Rydberg blockade on an 11-site fragment of the body-centred cubic lattice, at detuning Δ = 0

Among 11 atoms, the blockaded pairs are 1–3, 1–4, 2–5, 2–6, 3–7, 4–7, 4–8, 5–8, 5–9, 6–9, 8–10, 8–11. No such pair may be doubly excited. In units of half the Rabi frequency, H = −Σ σˣᵢ − Δk on the allowed configurations, where k counts excited atoms and Δ = 0. Bound the lowest energy E₀.

Bounds, including those on Hψ/ψ, ⟨k⟩ and the cliques' levels, are rounded outwards (lower ones down, upper ones up). Widths come from the printed bounds.

Keeping the blockade only inside the cliques {1,4}, {2,6}, {3,7}, {5,9}, {8,10}, {11} enlarges the space, which can only lower the energy. Each clique is then a superatom whose drive grows as √size, with lowest level −√2 > −1.415 and −√1 = −1, so E₀ ≥ −5×1.415 − 1 = −8.075.

Off-diagonal elements are ≤ 0, so E₀ ≥ min Hψ/ψ for any ψ > 0 (Barta). The N(k) configurations with k excitations leave at most F(k) atoms free to be excited. Take ψ = 0.71ᵏ. Then Hψ/ψ (last column) is lowest for an excited set that leaves the most free:
k | N | such a set | its free atoms | F | −k/0.71 − 0.71F ≥
0 | 1 | {} | {1…11} | 11 | −7.81
1 | 11 | {10} | {1…7,9,11} | 9 | −7.8
2 | 43 | {10,11} | {1…7,9} | 8 | −8.5
3 | 75 | {1,7,10} | {2,5,6,9,11} | 5 | −7.78
4 | 62 | {1,7,10,11} | {2,5,6,9} | 4 | −8.48
5 | 25 | {1,2,7,9,10} | {11} | 1 | −7.76
6 | 4 | {1,2,7,9,10,11} | {} | 0 | −8.46
So this ψ gives E₀ ≥ −8.50. From above, ψ = 0.7ᵏ weights the rows by N×0.49ᵏ ≈ 1, 5.39, 10.3, 8.82, 3.57, 0.706, 0.0554. The unrounded weights give ⟨k⟩ ≥ 2.365, so E₀ ≤ −(2/0.7)⟨k⟩ ≤ −6.75.

Now let ψ be any function of k. Barta gives E₀ ≥ −8.12 if every ratio r(k) = ψ(k+1)/ψ(k) has F(k)r(k) ≤ 8.12 − k/r(k−1). Rounding each down:
  r(0) = 8.12/11 → 0.738
  r(1) = (8.12 − 1/0.738)/9 → 0.751
  r(2) = (8.12 − 2/0.751)/8 → 0.682
  r(3) = (8.12 − 3/0.682)/5 → 0.744
  r(4) = (8.12 − 4/0.744)/4 → 0.685
  r(5) = (8.12 − 5/0.685)/1 → 0.82
and finally 8.12 − 6/0.82 ≈ 0.80 ≥ 0. This is a tridiagonal eigenproblem with squared off-diagonals (k+1)F(k) = 11, 18, 24, 20, 20, 6. Rayleigh's upper bound replaces F(k) by its mean (k+1)N(k+1)/N(k), giving 11, 2²×43/11 ≈ 15.6, 3²×75/43 ≈ 15.7, 4²×62/75 ≈ 13.2, 5²×25/62 ≈ 10.1, 6²×4/25 ≈ 5.76.

Or each excited atom brings its own factor:
atoms | neighbours | factor | true occupation ≈
10, 11 | 10: {8} | 0.89 | 0.46
1, 2, 7, 9 | 1: {3,4} | 0.71 | 0.22
3, 6 | 3: {1,7} | 0.71 | 0.20
4, 5 | 4: {1,7,8} | 0.71 | 0.19
8 | 8: {4,5,10,11} | 0.45 | 0.03
Of the 221 configurations, none is worse than the first of these three:
  {10,11} excited, {1…7,9} free: −2/0.89 − 8×0.71 ≥ −7.928
  none excited, all free: −8×0.71 − 0.45 − 2×0.89 ≥ −7.910
  {3,4,10,11} excited, {2,5,6,9} free: −2/0.71 − 2/0.89 − 4×0.71 ≥ −7.905
So E₀ ≥ −7.928, against −8.50 with one factor.

Barta's and Rayleigh's bounds, each optimized separately, with parameters counted after symmetry and widths relative to the 6.9626 that driving provably gains:
  ψ(k), from the two tridiagonal eigenvalues (6 parameters): [−8.1114, −6.7832], 19%
  a factor per excited atom (5 parameters): [−7.8930, −6.9178], 14%
  × a function of k (10 parameters): [−7.7953, −6.9264], 12%
  × a factor per free atom (14 parameters): [−7.0213, −6.9622], 0.85%
  × second-neighbour pair factors (18 parameters): [−6.9910, −6.9623], 0.41%
  eigenvector (all 221 configurations): [−6.9627, −6.9626]

Eigenvectors also give E₀ ≥ −6.3541 at Δ = −0.25 and −7.6515 at 0.25. By concavity in Δ, the ground state's ⟨k⟩ lies between 4(6.9626 − 6.3541) = 2.434 and 4(7.6515 − 6.9626) = 2.7556.